A moment hierarchy for spins 3/2 on an icosidodecahedron

All 30 sites have spin s = 3/2. H = Σ J Sᵢ·Sⱼ over 60 bonds:
J = 1 on the path 1–2–…–30, 1–3, 1–16, 1–17, 2–8, 2–20, 3–5, 4–14, 4–15, 5–7, 6–12, 6–13, 7–9, 8–20, 9–11, 10–21, 10–22, 11–29, 12–29, 13–27, 14–27, 15–25, 16–25, 17–19, 18–23, 18–24, 19–21, 22–30, 23–30, 24–26, 26–28, 28–30
It has 1.2×10¹⁸ states and 120 site symmetries. Enclose its ground-state energy E₀.

Bounds are rounded outwards (lower ones down, upper ones up). Gaps and percentages come from the printed bounds.

Luttinger–Tisza. The matrix J has det(x − J) = (x + 2)¹⁰(x + 1)⁴(x − 1)⁴(x − 2)⁵(x − 4)(x² − 2x − 4)³. Its lowest eigenvalue is −2 (10-fold), so J + μ ⪰ 0 for μ = 2. Then H + ½Σ μSᵢ² is a sum of squares, and E₀ ≥ −½Σ μ s(s+1) = −½(30×2×3.75) ≥ −112.500. With s² instead, unentangled states have ⟨H⟩ ≥ −67.500.

Or split H into solvable pieces and their symmetry images, and add up the minima. S(A) sums the spins on the sites A:
  0.5 S(1,2,3)² ≥ 0.5×(1/2)×(3/2) = 0.375 [20 images]
Subtract the squares' s(s+1) terms, 30×3.75 = 112.5. So E₀ ≥ 20×0.375 − 112.5 = −105. Luttinger–Tisza's optimum would make 0.5 S(1,2,3)² ≈ 0.00, below its minimum.

Matrix-product states of spin 0 keeping 10, 30, 100 and 300 multiplets (150 s) certify E₀ ≤ −78.256, −81.421, −83.703 and −84.704. From below, minimize ⟨H⟩ over moments that obey ⟨O†O⟩ ≥ 0 for O in a growing span of operators, and two commutator conditions that any ground state meets. Quadratics are Sᵢ·Sⱼ, Sᵢ×Sⱼ and the symmetric traceless tensors SᵢᵃSⱼᵇ (also with i = j). Gaps are relative to the best trial energy, −84.704:
  the identity and the 30 spins, which is Luttinger–Tisza with the best μ (8 moments, <0.1 s): E₀ ≥ −112.500, gap 33%
  + quadratics on the 60 bonds (94 moments, 0.2 s): E₀ ≥ −93.983, gap 11%
  + quadratics on 180 pairs within distance 2 (432 moments, 1 s): E₀ ≥ −93.410, gap 10%
  + quadratics on all 435 pairs (892 moments, 11 s): E₀ ≥ −93.048, gap 9.9%
  + ⟨[H, Sᵢ·Sⱼ×Sₖ]⟩ = 0 (892 moments, 10 s): E₀ ≥ −92.999, gap 9.8%
  + ⟨[O†, [H, O]]⟩ ≥ 0 (892 moments, 22 s): E₀ ≥ −91.427, gap 7.9%
  + Sᵢ(Sⱼ·Sₖ) and Sᵢ·Sⱼ×Sₖ on connected sites (2447 moments, 38 s): E₀ ≥ −89.196, gap 5.3%
So −2.9732 ≤ E₀/30 ≤ −2.8234. Entanglement gains at least −67.5 + 84.704 = 17.204, and the enclosure's width, 4.492, is 26% of that.

The quadratics gain 19.452 in reaching −93.048. That bound falls to −95.168 (11% of the gain lost) without Sᵢ·Sⱼ, falls to −109.034 (82% of the gain lost) without Sᵢ×Sⱼ and falls to −93.215 (under 1% of the gain lost) without the tensors.

Uncertified mean ⟨Sᵢ·Sⱼ⟩ in the last relaxation (trial state in brackets):
  distance 1: −1.49 (−1.41) on 60 pairs like 1–2
  distance 2: 0.30 (0.23) on 60 pairs like 1–4, 0.78 (0.74) on 60 pairs like 1–5
  distance 3: −0.22 (−0.32) on 60 pairs like 1–6, −0.55 (−0.40) on 60 pairs like 1–7
  distance 4: 0.26 (0.17) on 60 pairs like 1–10, −0.04 (0.12) on 60 pairs like 1–11
  distance 5: 0.08 (−0.26) on 15 pairs like 1–29
The pieces' gap of 24% arises as the trial state's unrounded correlations give 0.5 S(1,2,3)² ≈ 1.4 against 0.375.

With ⟨H⟩ at most the trial energy, quadratics and commutators certify that in any ground state ⟨Sᵢ·Sⱼ⟩, averaged over the 60 pairs like 1–4, is in [−0.14, 0.85], which leaves its sign open. Likewise S(S+1) ≤ 68.3, so the total spin is at most 7.